Magnetization curves of an Ising model on the honeycomb lattice, with J₁, J₂, J₃, J₅ and J₆

The infinite honeycomb lattice consists of the integer points (x, y) with x − y not divisible by 3, with metric R² = x² + xy + y². Each site has a spin σ = ±1, and H = Σ J σᵢσⱼ, counting each pair once, with couplings labelled by symmetry class.

class | R² | example | pairs per site
1 | 1 | (1,0) to (0,1) | 3/2
2 | 3 | (2,0) to (0,1) | 3
3 | 4 | (−1,0) to (1,0) | 3/2
5 | 9 | (−2,0) to (1,0) | 3
6 | 12 | (−2,0) to (0,2) | 3

Bound the least energy per site E₀ at each magnetization M from 0 to 1/3, for (J₁, J₂, J₃, J₅, J₆) = (4, 4, 2, 1, 2).

With spatial averages M = ⟨σ⟩ and C = ⟨σᵢσⱼ⟩, the energy per site is E = (3/2)J₁C₁ + 3J₂C₂ + (3/2)J₃C₃ + 3J₅C₅ + 3J₆C₆. An inequality that holds in every state of a small cluster can be averaged over all the cluster's symmetry images. That makes it a linear constraint on these moments in any configuration, periodic or not. Below, a, b, c, … are the values on a cluster's sites, in order, and brackets give the classes of their pairs. Coexisting domains of two structures attain the chord between their points (M, E). Kanamori's method proves a chord to be E₀ by writing E minus the chord as a sum of nonnegative terms.

For (4, 4, 2, 1, 2), E = 6C₁ + 12C₂ + 3C₃ + 3C₅ + 6C₆. A search of periodic cells suggests these structures, with moments (M, C₁, C₂, C₃, C₅, C₆):
I: σ = −1 only where 4x − y ≡ 1, 2, 4, 11 mod 12 (8-site cell); (0, −1/3, −1/3, 1/3, 1/3, −1/3); E = −6
II: σ = −1 only where 4x − y ≡ 1, 2, 8, 10 mod 15 (10-site cell); (1/5, −1/3, −1/15, 1/5, −1/15, −1/3); E = −22/5
III: σ = −1 only where y ≡ 0 mod 3 (6-site √3×√3 cell); (1/3, 1/9, −1/3, 1/9, 1, −1/3); E = −2

On the equilateral triangle a (2,−2), b (−2,0), c (0,2) [all pairs in class 6], ⟨(a+b+c)²⟩ = 3 + 6C₆ ≥ 1, as the sum is odd, so L₁ = 1 + 3C₆ ≥ 0.
On the regular hexagon a (1,0), b (2,0), c (0,1), d (2,1), e (0,2), f (1,2) [ab, ac, bd, ce, df, ef in class 1; ad, ae, bc, bf, cf, de in 2; af, be, cd in 3], ⟨(a+b+c+d+e+f−1)²⟩ = 7 − 12M + 12C₁ + 12C₂ + 6C₃ ≥ 1, so L₂ = 1 − 2M + 2C₁ + 2C₂ + C₃ ≥ 0.
On a (2,−2), b (0,−1), c (3,−1), d (1,0), e (4,0), f (−1,1), g (2,1), k (0,2), l (1,3), add these lines, whose means follow the arrows:
  −(a + c + d + e + f + g + k + l) → −8M
  ab + ac + ad + cd + ce + cg + df + dg + dk + eg + fk + gk + gl + kl → 14C₂
  af + ag + ck + de + dl + el + fg → 7C₅
  ae + ak + cf + cl + ek + fl → 6C₆
  ef − bl → 0, in a further class 10, with R² = 21
Over 2⁹ states the least sum is −5, so L₃ = 5 − 8M + 14C₂ + 7C₅ + 6C₆ ≥ 0.
On a (0,−2), b (2,−2), c (0,−1), d (1,−1), e (−2,0), f (−1,0), g (1,0), k (2,0), l (−1,1), m (0,1), o (−2,2), p (0,2), add:
  −(a + b + c + d + e + f + g + k + l + m + o + p) → −12M
  cd + cf + dg + fl + gm + lm → 6C₁
  ad + af + bc + bg + ce + cg + cl + df + dk + dm + el + fm + fo + gl + gp + km + lp + mo → 18C₂
  am + bl + cp + do + eg + fk → 6C₅
  2(ak + ao + be + bp + ep + ko) → 12C₆
Over 2¹² states the least sum is −10, so L₄ = 5 − 6M + 3C₁ + 9C₂ + 3C₅ + 6C₆ ≥ 0.
On a (2,−2), b (3,−2), c (0,−1), d (1,−1), e (3,−1), f (−1,0), g (1,0), k (2,0), l (−1,1), m (0,1), o (2,1), p (0,2), r (1,2), add:
  −(a + b + c + d + e + f + k + l + m + o + p + r) − 2g → −14M
  2(dg + gk + gm) + ab + ad + be + cd + cf + ek + fl + ko + lm + mp + or + pr → 18C₁
  2(ae + ag + bd + bk + cg + cl + df + eg + fm + gl + go + gp + kr + mr + op) + ac + dk + dm + eo + km + lp → 36C₂
  2(bg + fg + gr) + ak + cm + de + dl + kp + mo → 12C₃
  al + ao + bm + ce + cp + dr + ep + fk + lo → 9C₅
  2(bf + br + fr) + ap + co + el → 9C₆
Over 2¹³ states the least sum is −14, so L₅ = 14 − 14M + 18C₁ + 36C₂ + 12C₃ + 9C₅ + 9C₆ ≥ 0.
Chord I–II is not proved: E − (8M − 326/53) = (47/53)L₁ + (99/53)L₂ + (12/53)L₃ + (10/53)L₄ + (5/53)L₅ ≥ 0 falls 8/53 short.
On the centred triangle a (3,−2), b (−1,0), c (1,0), d (1,2) [ac, bc, cd in 3; ab, ad, bd in 6], ⟨(a+b−c+d−1)²⟩ = 5 − 4M − 6C₃ + 6C₆ ≥ 1, so L₆ = 2 − 2M − 3C₃ + 3C₆ ≥ 0.
On a (3,−2), b (1,−1), c (−1,0), d (1,0), e (2,0), f (0,1), g (1,2) [bd, de, df in 1; ab, ae, bc, be, bf, cf, ef, eg, fg in 2; ad, cd, dg in 3; af, bg, ce in 5; ac, ag, cg in 6], ⟨(a+b+c+d+e+f+g−2)²⟩ = 11 − 28M + 6C₁ + 18C₂ + 6C₃ + 6C₅ + 6C₆ ≥ 1, so L₇ = 5 − 14M + 3C₁ + 9C₂ + 3C₃ + 3C₅ + 3C₆ ≥ 0.
Chord II–III is exact, as E − (18M − 8) = (1/2)L₁ + (3/2)L₂ + (1/2)L₆ + L₇ ≥ 0.

A linear program at fixed M also bounds E₀, starting from the range that the one-site moment leaves each term alone (Fréchet's inequalities). The table gives its bound at the M of I, II and III as larger clusters are admitted, and the worst gap there, relative to the 6 by which I beats a random arrangement with the same M, which has E = 0.

M | 0 | 1/5 | 1/3 | gap
each term alone (Fréchet) | −30 | −18 | −10 | 400%
plus L on ≤ 3 sites | −26 | −82/5 | −10 | 333%
plus L on ≤ 4 sites | −26 | −82/5 | −10 | 333%
plus L on ≤ 6 sites | −14 | −46/5 | −6 | 133%
plus L on ≤ 7 sites | −8 | −22/5 | −2 | 33%
plus L on ≤ 9 sites | −44/7 | −22/5 | −2 | 4.8%
plus L on ≤ 12 sites | −44/7 | −22/5 | −2 | 4.8%
plus L on ≤ 13 sites | −6 | −22/5 | −2 | 0

The searches whose results were kept took 1 s.